Moment hierarchy for the spin-1/2 Heisenberg model on the triangle-decorated lonsdaleite lattice, J = (−0.4, 0.3, 0.4, 1)

Spins 1/2 sit on the infinite lonsdaleite lattice with an extra site joined to both ends of every bond. Its 3D cell has twelve sites (A1 to A4, B1 to B6, C1, C2), and A4(−1,0,0) is A4 shifted by (−1,0,0) cells. Each cell's 24 bonds form four symmetry classes:
class 1, J₁ = −0.4: A1–A4, A1–A4(−1,0,0), A1–A4(0,1,0), A2–A3, A2–A3(−1,0,0), A2–A3(0,1,0) (original bonds, making sheets)
class 2, J₂ = 0.3: A1–B1, A1–B2, A1–B5, A2–B3, A2–B4, A2–B6, A3–B3, A3–B4(0,−1,0), A3–B6(1,0,0), A4–B1(0,−1,0), A4–B2, A4–B5(1,0,0) (making sheets)
class 3, J₃ = 0.4: A1–A2, A3–A4(0,0,1) (original bonds, making dimers)
class 4, J₄ = 1: A1–C1, A2–C1, A3–C2, A4–C2(0,0,−1) (making three-site paths)
H = Σ J Sᵢ·Sⱼ counts each bond once, with ħ = 1. Bound the ground-state energy per site, e.

Bounds and proved ranges are rounded outwards (lower ends down, upper ends up), and a tiny safety margin can shift even round values. Gaps and percentages come from the printed numbers.

Let c₁, c₂, c₃, c₄ be the means of ⟨S·S⟩ over each class. Then e = −0.2 c₁ + 0.3 c₂ + (1/15)c₃ + (1/3)c₄. Adding angular momenta shows −c₁ ≥ −1/4 on a bond, 2c₄ ≥ −1 on a two-arm star (C1, A1, A2), 3c₂ + c₄ ≥ −3/2 on a four-arm star (A1, B1, B2, B5, C1) and c₃ + 2c₄ ≥ −3/4 on a triangle (A1, A2, C1). Multiplying by 0.2, 0.05, 0.1 and 1/15 and summing gives e ≥ −0.3000.

Any state bounds e from above. These repeat a unit along the given cell vectors, perhaps with commuting or disjoint gates on top, so that interval arithmetic can evaluate them on the infinite lattice.
optimized unit | repeated by | e ≤
twelve unentangled spins | (1,0,0) (0,1,0) (0,0,1) | −0.1916
twelve spins with 24 commuting gates exp(−iθSᶻSᶻ), one a bond, in local axes | (1,0,0) (0,1,0) (0,0,1) | −0.2515
one 12-site cluster | (1,0,0) (0,1,0) (0,0,1) | −0.2482
two 12-site clusters joined by six 4-site gates | (1,2,0) (1,1,−1) (1,0,0) | −0.2563

The matrix ⟨P†Q⟩ over any list of operators is positive semidefinite in every state. A ground state averaged over symmetries keeps its energy, so entries can be equated under translations and 24 point operations, and many vanish or coincide by spin symmetries and time reversal. Optimizing over the remaining entries, or moments, is a semidefinite program, whose dual certificate is verified in interval arithmetic. Lists are centred on A1, B1 and C1, with 1 included, and reach is the sum of an operator's sites' distances from the centre, in bonds. For example, with A1, A4, B1 as sites 0 to 2, the matrix's real part, summed over components, includes
P \ Q | S₀ | S₁ | S₂ | iS₀×S₁ | iS₀×S₂
S₀ | 3/4 | c₁ | c₂ | −c₁ | −c₂
S₁ | c₁ | 3/4 | ⟨S₁·S₂⟩ | c₁ | 0
S₂ | c₂ | ⟨S₁·S₂⟩ | 3/4 | 0 | c₂
iS₀×S₁ | −c₁ | c₁ | 0 | 3/8 − (1/2)c₁ | (1/2)⟨S₁·S₂⟩
iS₀×S₂ | −c₂ | 0 | c₂ | (1/2)⟨S₁·S₂⟩ | 3/8 − (1/2)c₂

rung | operators added (how many at each centre) | moments | e ≥ | relative gap to −0.2563 | uncertified c₁, c₂, c₃, c₄ | seconds
1 | Sᵢ to reach 1 (9+3+3) | 11 | −0.5751 | 124% | 0.75, −0.75, 0.75, −0.75 | <0.1
2 | Sᵢ to reach 2 (33+15+15) | 60 | −0.5751 | 124% | 0.75, −0.75, 0.75, −0.75 | <0.1
3 | Sᵢ·Sⱼ on bonds to reach 4 (48+21+21) | 190 | −0.3501 | 37% | 0.25, −0.50, 0.25, −0.50 | 0.1
4 | Sᵢ×Sⱼ on bonds to reach 4 (48+21+21) | 450 | −0.2790 | 8.9% | 0.19, −0.34, 0.18, −0.46 | 0.3
5 | rank-2 SᵢSⱼ on bonds to reach 4 (48+21+21) | 450 | −0.2790 | 8.9% | 0.19, −0.34, 0.18, −0.46 | 0.4
6 | products of spins two steps apart to reach 2 (144+36+36) | 1383 | −0.2664 | 3.9% | 0.18, −0.31, 0.21, −0.45 | 2
7 | three-spin products to reach 2 (112+4+4) | 1383 | −0.2637 | 2.9% | 0.18, −0.31, 0.21, −0.44 | 3
8 | three-spin products to reach 4 (304+100+100) | 4267 | −0.2627 | 2.5% | 0.18, −0.31, 0.21, −0.44 | 40
Rank 2 is the symmetric traceless part of the tensor product, and pairs two steps apart get all three products. Three-spin products live on connected triples, as Sᵢ(Sⱼ·Sₖ) and Sᵢ·(Sⱼ×Sₖ). The levels of a three-arm star require 3c₂ ≥ −1.25, but rungs 1, 2 and 3 have −2.25, −2.25 and −1.50. Rung 4 has −1.02.

Starting from rung 7's −0.2637, each group of operators is either dropped or extended by one shell, and the extensions' gains were used to choose rung 8:
operators | e ≥ if dropped | next reach (how many) | moments | e ≥ if extended
Sᵢ | −0.2655 | 3 (94+51+51) | 2147 | −0.2627
Sᵢ·Sⱼ on bonds | −0.2638 | 5 (120+57+57) | 2042 | −0.2636
Sᵢ×Sⱼ on bonds | −0.2651 | 5 (120+57+57) | 2686 | −0.2632
rank-2 SᵢSⱼ on bonds | −0.2637 | not run | – | –
products of spins two steps apart | −0.2659 | 3 (216+72+72) | 2212 | −0.2627
three-spin products | −0.2664 | 3 (208+52+52) | 1383 | −0.2634
Dropping three-spin products costs most, 0.0027 or 36% of that rung's gap. Adding Sᵢ·Sⱼ on bonds gained 0.225 at first, but only 0.0001 of that is lost by dropping them now.

Rung 8 raises the −0.3000 worked out above to −0.2627, with a separate certificate that isn't printed. So −0.2627 ≤ e ≤ −0.2563, which is 0.0647 to 0.0711 below the unentangled state's −0.1916. Minimizing and maximizing a mean under rung 7 and e ≤ −0.2563 bounds it too.
symmetry-averaged mean | rung 8, uncertified | best trial state | proved range
c₁ | 0.184 | 0.163 | 0.124 to 0.226
c₂ | −0.310 | −0.307 | −0.353 to −0.256
c₃ | 0.211 | 0.210 | not run
c₄ | −0.441 | −0.437 | −0.489 to −0.357
S·S on A1–B3 (2 steps) | −0.198 | not run | −0.276 to −0.033
S·S on A1–B1(0,−1,0) (2 steps) | −0.207 | not run | −0.268 to −0.112
S·S on A1–A2(0,0,−1) (3 steps) | 0.183 | not run | ≥ −0.189
S·S on A1–B3(0,0,−1) (3 steps) | −0.228 | not run | not run
S·S on A1–B4(1,0,0) (4 steps) | −0.240 | not run | not run

At other values of J₃, rung 7 and a state with commuting gates, its repeating unit and angles chosen afresh for each row, give these bounds, beside the rung's uncertified means:
J₃ | e ≥ | e ≤ | relative gap | c₁ | c₂ | c₃ | c₄ | S·S on A1–B3
−0.2 | −0.2862 | −0.2736 | 4.6% | 0.19 | −0.30 | 0.23 | −0.45 | −0.23
0 | −0.2785 | −0.2662 | 4.6% | 0.19 | −0.30 | 0.23 | −0.45 | −0.22
0.2 | −0.2709 | −0.2588 | 4.7% | 0.19 | −0.31 | 0.22 | −0.45 | −0.21
0.6 | −0.2570 | −0.2443 | 5.2% | 0.19 | −0.32 | 0.18 | −0.43 | −0.18
0.8 | −0.2521 | −0.2377 | 6.1% | 0.19 | −0.33 | 0.09 | −0.38 | −0.10
1.2 | −0.2566 | −0.2395 | 7.1% | 0.20 | −0.33 | −0.21 | −0.23 | 0.12